Testing a bound from the variance for a well with exponential walls

(a) A particle on the line has H = −d²/dx² + V with V = (1/4)e^(−2x) − (1/2)e^(−x) + 4e^x (ħ²/2m = 1). E₀ is its lowest energy. Put y = e^(−x) > 0, so that y′ = −y and V = y²/4 − y/2 + 4/y. The state ψ = (1 − y/2)φ with φ = y^(5/2) e^(−y) has mean energy η and variance σ². Let C = η − σ. Prove or refute the claim E₀ ≥ C.
(b) A particle on the line has H = −d²/dx² + V with V = (1/2)e^(−2x) − (1/2)e^(−x) + 4e^x (ħ²/2m = 1). Put y = e^(−x) > 0, so that y′ = −y and V = y²/2 − y/2 + 4/y. The state ψ = (1 − y)φ with φ = y^(5/2) e^(−3y/2) has mean energy η and variance σ². Let C = η − σ²/4, which is Temple's formula with the gap above φ in the Morse problem whose lowest state is φ. The rest is as in (a).
(c) As in (a), with V = e^(−2x) − (1/2)e^(−x) + 4e^x (which becomes y² − y/2 + 4/y), ψ = (1 − y)φ and φ = y^(5/2) e^(−2y).

Bounds are rounded outwards (lower ones down, upper ones up), and in the proof C is rounded towards E₀. Percentages come from the rounded numbers as printed.

(a) For ψ = (1 − y/2)φ with φ = y^(5/2) e^(−y), (H − 8)ψ = (3y³/8 − 9y²/2 + 125y/8 − 65/4 + 4/y)φ. Averaging over the normalized φ², ⟨yⁿ⁺¹⟩/⟨yⁿ⟩ = (n + 5)/2, so ⟨1/y²⟩ = 1/3, ⟨1/y⟩ = 1/2, ⟨y⟩ = 5/2, ⟨y²⟩ = 15/2, ⟨y³⟩ = 105/4, ⟨y⁴⟩ = 105, ⟨y⁵⟩ = 945/2 and ⟨y⁶⟩ = 4725/2. Then
  ‖ψ‖² = ⟨y²/4 − y + 1⟩ = 15/8 − 5/2 + 1 = 3/8
  (ψ, (H − 8)ψ) = ⟨−3y⁴/16 + 21y³/8 − 197y²/16 + 95y/4 − 73/4 + 4/y⟩ = −315/16 + 2205/32 − 2955/32 + 475/8 − 73/4 + 2 = 0
  ‖(H − 8)ψ‖² = ⟨9y⁶/64 − 27y⁵/8 + 1023y⁴/32 − 2445y³/16 + 25177y²/64 − 8701y/16 + 6225/16 − 130/y + 16/y²⟩ = 42525/128 − 25515/16 + 107415/32 − 256725/64 + 377655/128 − 43505/32 + 6225/16 − 65 + 16/3 = 619/192
so η = 8 and σ² = (619/192)/(3/8) = 619/72. So C = 8 − √(619/72) = 8 − √1238/12 > 5.06. Some point of the spectrum lies within σ of η, but it need not be the lowest.

Take ψ = φ = y^(5/2) e^(−y), so that ψ′/φ = y − 5/2. Averaging over the normalized φ², ⟨yⁿ⁺¹⟩/⟨yⁿ⟩ = (n + 5)/2, so ⟨1/y⟩ = 1/2, ⟨y⟩ = 5/2 and ⟨y²⟩ = 15/2. Then
  kinetic = ⟨y² − 5y + 25/4⟩ = 15/2 − 25/2 + 25/4 = 5/4
  potential = ⟨y²/4 − y/2 + 4/y⟩ = 15/8 − 5/4 + 2 = 21/8
and E₀ ≤ 5/4 + 21/8 = 31/8 < 3.88. That is less than C, so the claim is false.

A valid lower bound. For real W(x), integrating ‖ψ′ + Wψ‖² by parts gives H = A†A + U, with A = d/dx + W and U = V + W′ − W². As A†A ≥ 0, E₀ ≥ inf U, and a number lies under U if the difference can be written with no negative term. With W = by + a, U = (1/4 − b²)y² − (2ab + b + 1/2)y − a² + 4/y, and inf U is largest near a = 1.00 and b = −0.500. For W = 1 − y/2,
  W′ = y/2 and W² = y²/4 − y + 1
  U = y − 1 + 4/y
  y(U − 3) = y² − 4y + 4 = (y − 2)² ≥ 0
so E₀ ≥ 3.

So 3.00 ≤ E₀ ≤ 3.88, a gap of 48% of the zero-point energy (1.85). Numerically (uncertified) E₀ ≈ 3.759. On the same scale the lower bound misses it by 41%, and the upper by 6.5%. C ≈ 5.068 lies above the numerical E₀ by 71% of that scale. The next level is near 7.53, against η ≈ 8.00.

(b) For ψ = (1 − y)φ with φ = y^(5/2) e^(−3y/2), (H − 7)ψ = (7y³/4 − 53y²/4 + 111y/4 − 69/4 + 4/y)φ. Averaging over the normalized φ², ⟨yⁿ⁺¹⟩/⟨yⁿ⟩ = (n + 5)/3, so ⟨1/y²⟩ = 3/4, ⟨1/y⟩ = 3/4, ⟨y⟩ = 5/3, ⟨y²⟩ = 10/3, ⟨y³⟩ = 70/9, ⟨y⁴⟩ = 560/27, ⟨y⁵⟩ = 560/9 and ⟨y⁶⟩ = 5600/27. Then
  ‖ψ‖² = ⟨y² − 2y + 1⟩ = 10/3 − 10/3 + 1 = 1
  (ψ, (H − 7)ψ) = ⟨−7y⁴/4 + 15y³ − 41y² + 45y − 85/4 + 4/y⟩ = −980/27 + 350/3 − 410/3 + 75 − 85/4 + 3 = 49/108
  ‖(H − 7)ψ‖² = ⟨49y⁶/16 − 371y⁵/8 + 4363y⁴/16 − 3183y³/4 + 19859y²/16 − 8507y/8 + 8313/16 − 138/y + 16/y²⟩ = 17150/27 − 25970/9 + 152705/27 − 37135/6 + 99295/24 − 42535/24 + 8313/16 − 207/2 + 12 = 4003/432
so η = 7 + 49/108 = 805/108 and σ² = 4003/432 − (49/108)² = 6605/729. So C = 805/108 − (6605/729)/4 = 7565/1458 > 5.18. Temple's inequality would need a proof that the rest of the spectrum lies above 805/108 + 4 = 1237/108.

Take ψ = φ = y^(5/2) e^(−3y/2), so that ψ′/φ = 3y/2 − 5/2. Averaging over the normalized φ², ⟨yⁿ⁺¹⟩/⟨yⁿ⟩ = (n + 5)/3, so ⟨1/y⟩ = 3/4, ⟨y⟩ = 5/3 and ⟨y²⟩ = 10/3. Then
  kinetic = ⟨9y²/4 − 15y/2 + 25/4⟩ = 15/2 − 25/2 + 25/4 = 5/4
  potential = ⟨y²/2 − y/2 + 4/y⟩ = 5/3 − 5/6 + 3 = 23/6
and E₀ ≤ 5/4 + 23/6 = 61/12 < 5.09. That is less than C, so the claim is false.

A valid lower bound. With W = by + a, U = (1/2 − b²)y² − (2ab + b + 1/2)y − a² + 4/y, and inf U is largest near a = 1.08 and b = −0.707. For W = 1 − 2y/3,
  W′ = 2y/3 and W² = 4y²/9 − 4y/3 + 1
  U = y²/18 + 3y/2 − 1 + 4/y
  y(U − 4) = y³/18 + 3y²/2 − 5y + 4 = (y − 3/2)²(y/18 + 77/48) + (1/16)(y − 5/2)² ≥ 0
so E₀ ≥ 4.

So 4.00 ≤ E₀ ≤ 5.09, a gap of 53% of the zero-point energy (2.05). Numerically (uncertified) E₀ ≈ 4.996. On the same scale the lower bound misses it by 49%, and the upper by 4.6%. C ≈ 5.189 lies above the numerical E₀ by 9.4% of that scale. The next level is near 9.20, against η ≈ 7.45.

(c) For ψ = (1 − y)φ with φ = y^(5/2) e^(−2y), (H − 10)ψ = (3y³ − 37y²/2 + 135y/4 − 81/4 + 4/y)φ. Averaging over the normalized φ², ⟨yⁿ⁺¹⟩/⟨yⁿ⟩ = (n + 5)/4, so ⟨1/y²⟩ = 4/3, ⟨1/y⟩ = 1, ⟨y⟩ = 5/4, ⟨y²⟩ = 15/8, ⟨y³⟩ = 105/32, ⟨y⁴⟩ = 105/16, ⟨y⁵⟩ = 945/64 and ⟨y⁶⟩ = 4725/128. Then
  ‖ψ‖² = ⟨y² − 2y + 1⟩ = 15/8 − 5/2 + 1 = 3/8
  (ψ, (H − 10)ψ) = ⟨−3y⁴ + 43y³/2 − 209y²/4 + 54y − 97/4 + 4/y⟩ = −315/16 + 4515/64 − 3135/32 + 135/2 − 97/4 + 4 = 9/64
  ‖(H − 10)ψ‖² = ⟨9y⁶ − 111y⁵ + 2179y⁴/4 − 5481y³/4 + 30597y²/16 − 12119y/8 + 10881/16 − 162/y + 16/y²⟩ = 42525/128 − 104895/64 + 228795/64 − 575505/128 + 458955/128 − 60595/32 + 10881/16 − 162 + 64/3 = 1313/384
so η = 10 + (9/64)/(3/8) = 83/8 and σ² = (1313/384)/(3/8) − (3/8)² = 5171/576. So C = 83/8 − √(5171/576) = 83/8 − √5171/24 > 7.37. Some point of the spectrum lies within σ of η, but it need not be the lowest.

Take ψ = φ = y^(5/2) e^(−2y), so that ψ′/φ = 2y − 5/2. Averaging over the normalized φ², ⟨yⁿ⁺¹⟩/⟨yⁿ⟩ = (n + 5)/4, so ⟨1/y⟩ = 1, ⟨y⟩ = 5/4 and ⟨y²⟩ = 15/8. Then
  kinetic = ⟨4y² − 10y + 25/4⟩ = 15/2 − 25/2 + 25/4 = 5/4
  potential = ⟨y² − y/2 + 4/y⟩ = 15/8 − 5/8 + 4 = 21/4
and E₀ ≤ 5/4 + 21/4 = 13/2 = 6.5. That is less than C, so the claim is false.

A valid lower bound. With W = by + a, U = (1 − b²)y² − (2ab + b + 1/2)y − a² + 4/y, and inf U is largest near a = 1.18 and b = −1.00. For W = 1 − y,
  W′ = y and W² = y² − 2y + 1
  U = 5y/2 − 1 + 4/y
  y(U − 21/4) = 5y²/2 − 25y/4 + 4 = (5/2)(y − 5/4)² + 3/32 ≥ 0
so E₀ ≥ 21/4 = 5.25.

So 5.25 ≤ E₀ ≤ 6.50, a gap of 55% of the zero-point energy (2.29). Numerically (uncertified) E₀ ≈ 6.400. On the same scale the lower bound misses it by 50%, and the upper by 4.4%. C ≈ 7.379 lies above the numerical E₀ by 43% of that scale. The next level is near 11.1, against η ≈ 10.4.